Casimir bounds for a Heisenberg magnet on an infinite decorated chain of three sites per cell

Site i has spin sᵢ and spin vector Sᵢ (ħ = 1). H is the sum of h over all shifts of the site numbers by multiples of 3. Enclose the ground-state energy per cell, e₀, for
  (a) h = S₁·S₂ + S₂·S₃ + S₂·S₅, with all spins 1
  (b) h = 2S₁·S₂ + 2S₂·S₃ + 3S₂·S₅, with all spins 5/2
  (c) h = 3S₁·S₂ + S₂·S₃ + S₂·S₅, with all spins 1/2
  (d) h = 3S₁·S₂ + 3S₂·S₃ + S₂·S₅, with all spins 1/2

Bounds are rounded outwards (lower ones down, upper ones up). Percentages come from the rounded numbers as printed.

(a) Giving each term its own lowest eigenvalue, e₀ ≥ −6. Larger blocks can do better, and the addition of angular momenta solves some of them. Translates of a term count as the same term.

If the spins of two groups of sites add up to p ≥ q, the scalar product of their spin vectors is at least −q(p + 1). Allowing stars (a site with some of its neighbours), write h as the sum of the left sides in
  (1/2)S₂·(S₁ + S₃) ≥ −(1/2)·1·3 = −3/2
  (1/2)S₅·(S₂ + S₄ + S₆ + S₈) ≥ −(1/2)·1·5 = −5/2
The shared terms add up: 1/2 + 1/2 = 1 for S₁·S₂, S₂·S₃; (1/2)·2 = 1 for S₂·S₅. So e₀ ≥ −4.

For an upper bound, take the state, repeated every six sites, with
  S₁ + S₃ (spin 2) and S₂ coupled to spin 1 up, with scalar product −3 and ⟨S₁ᶻ⟩ = ⟨S₃ᶻ⟩ = 3/4, ⟨S₂ᶻ⟩ = −1/2
  S₄ + S₆ (spin 2) and S₅ coupled to spin 1 down, with scalar product −3 and ⟨S₄ᶻ⟩ = ⟨S₆ᶻ⟩ = −3/4, ⟨S₅ᶻ⟩ = 1/2
In a group of sites at its largest spin p, Sᵢ acts as sᵢ/p times the group's spin, and an inner bond gives sᵢsⱼ. The moments follow from a rule: if spins p and q are coupled to total spin S with Sᶻ = S, the first has the mean z component [S(S+1) + p(p+1) − q(q+1)]/(2S + 2). A bond between separate factors of the state gives ⟨Sᵢᶻ⟩⟨Sⱼᶻ⟩. Two cells give e₀ ≤ [−3/2 − 3/2 + (−1/2)·(1/2) − 3/2 − 3/2 + (1/2)·(−1/2)]/2 = −13/4 = −3.25.

Hence −4 ≤ e₀ ≤ −3.25, a gap of 23% of the trial energy's depth below the spectrum's mean (at 0). A ring of 9 sites gives −3.423 (uncertified).

(b) Term by term, e₀ ≥ −245/4.

Allowing stars, write h as the sum of the left sides in
  (1/2)S₂·(S₁ + S₃) ≥ −(1/2)·(5/2)·6 = −15/2
  (3/2)S₅·(S₂ + S₄ + S₆ + S₈) ≥ −(3/2)·(5/2)·11 = −165/4
Here 1/2 + 3/2 = 2 for S₁·S₂, S₂·S₃; (3/2)·2 = 3 for S₂·S₅. So e₀ ≥ −195/4 = −48.75.

For an upper bound, take the state, repeated every six sites, with
  S₁ᶻ = S₃ᶻ = S₅ᶻ = −5/2, S₂ᶻ = S₄ᶻ = S₆ᶻ = 5/2
Two cells give e₀ ≤ [2·(−5/2)·(5/2) + 2·(5/2)·(−5/2) + 3·(5/2)·(−5/2) + 2·(5/2)·(−5/2) + 2·(−5/2)·(5/2) + 3·(−5/2)·(5/2)]/2 = −175/4 = −43.75.

Hence −48.75 ≤ e₀ ≤ −43.75, a gap of 11% of the trial energy's depth below the spectrum's mean (at 0).

(c) Term by term, e₀ ≥ −15/4.

Allowing stars, write h as the sum of the left sides in
  2S₁·S₂ ≥ −2·(1/2)·(3/2) = −3/2
  (1/2)S₂·(S₁ + S₃) ≥ −(1/2)·(1/2)·2 = −1/2
  (1/2)S₅·(S₂ + S₄ + S₆ + S₈) ≥ −(1/2)·(1/2)·3 = −3/4
Here 2 + 1/2 + 1/2 = 3 for S₁·S₂; 1/2 + 1/2 = 1 for S₂·S₃; (1/2)·2 = 1 for S₂·S₅. So e₀ ≥ −11/4 = −2.75.

For an upper bound, take the state, repeated every three sites, with
  the singlet S₁·S₂ = −3/4
  S₃ᶻ = 1/2
This gives ⟨h⟩ = 3·(−3/4) = −9/4 = −2.25.

Hence −2.75 ≤ e₀ ≤ −2.25, a gap of 22% of the trial energy's depth below the spectrum's mean (at 0). A ring of 12 sites gives −2.373.

(d) Term by term, e₀ ≥ −21/4.

Allowing stars, write h as the sum of the left sides in
  (5/2)S₂·(S₁ + S₃) ≥ −(5/2)·(1/2)·2 = −5/2
  (1/2)S₅·(S₂ + S₄ + S₆ + S₈) ≥ −3/4
Here 5/2 + 1/2 = 3 for S₁·S₂, S₂·S₃; (1/2)·2 = 1 for S₂·S₅. So e₀ ≥ −13/4 = −3.25.

For an upper bound, take the state, repeated every six sites, with
  S₁ + S₃ (spin 1) and S₂ coupled to spin 1/2 up, with scalar product −1 and ⟨S₁ᶻ⟩ = ⟨S₃ᶻ⟩ = 1/3, ⟨S₂ᶻ⟩ = −1/6
  S₄ + S₆ (spin 1) and S₅ coupled to spin 1/2 down, with scalar product −1 and ⟨S₄ᶻ⟩ = ⟨S₆ᶻ⟩ = −1/3, ⟨S₅ᶻ⟩ = 1/6
Two cells give e₀ ≤ [3·(−1/2) + 3·(−1/2) + (−1/6)·(1/6) + 3·(−1/2) + 3·(−1/2) + (1/6)·(−1/6)]/2 = −109/36 ≤ −3.0277.

Hence −3.25 ≤ e₀ ≤ −3.0277, a gap of 7.3% of the trial energy's depth below the spectrum's mean (at 0). A ring of 12 sites gives −3.084.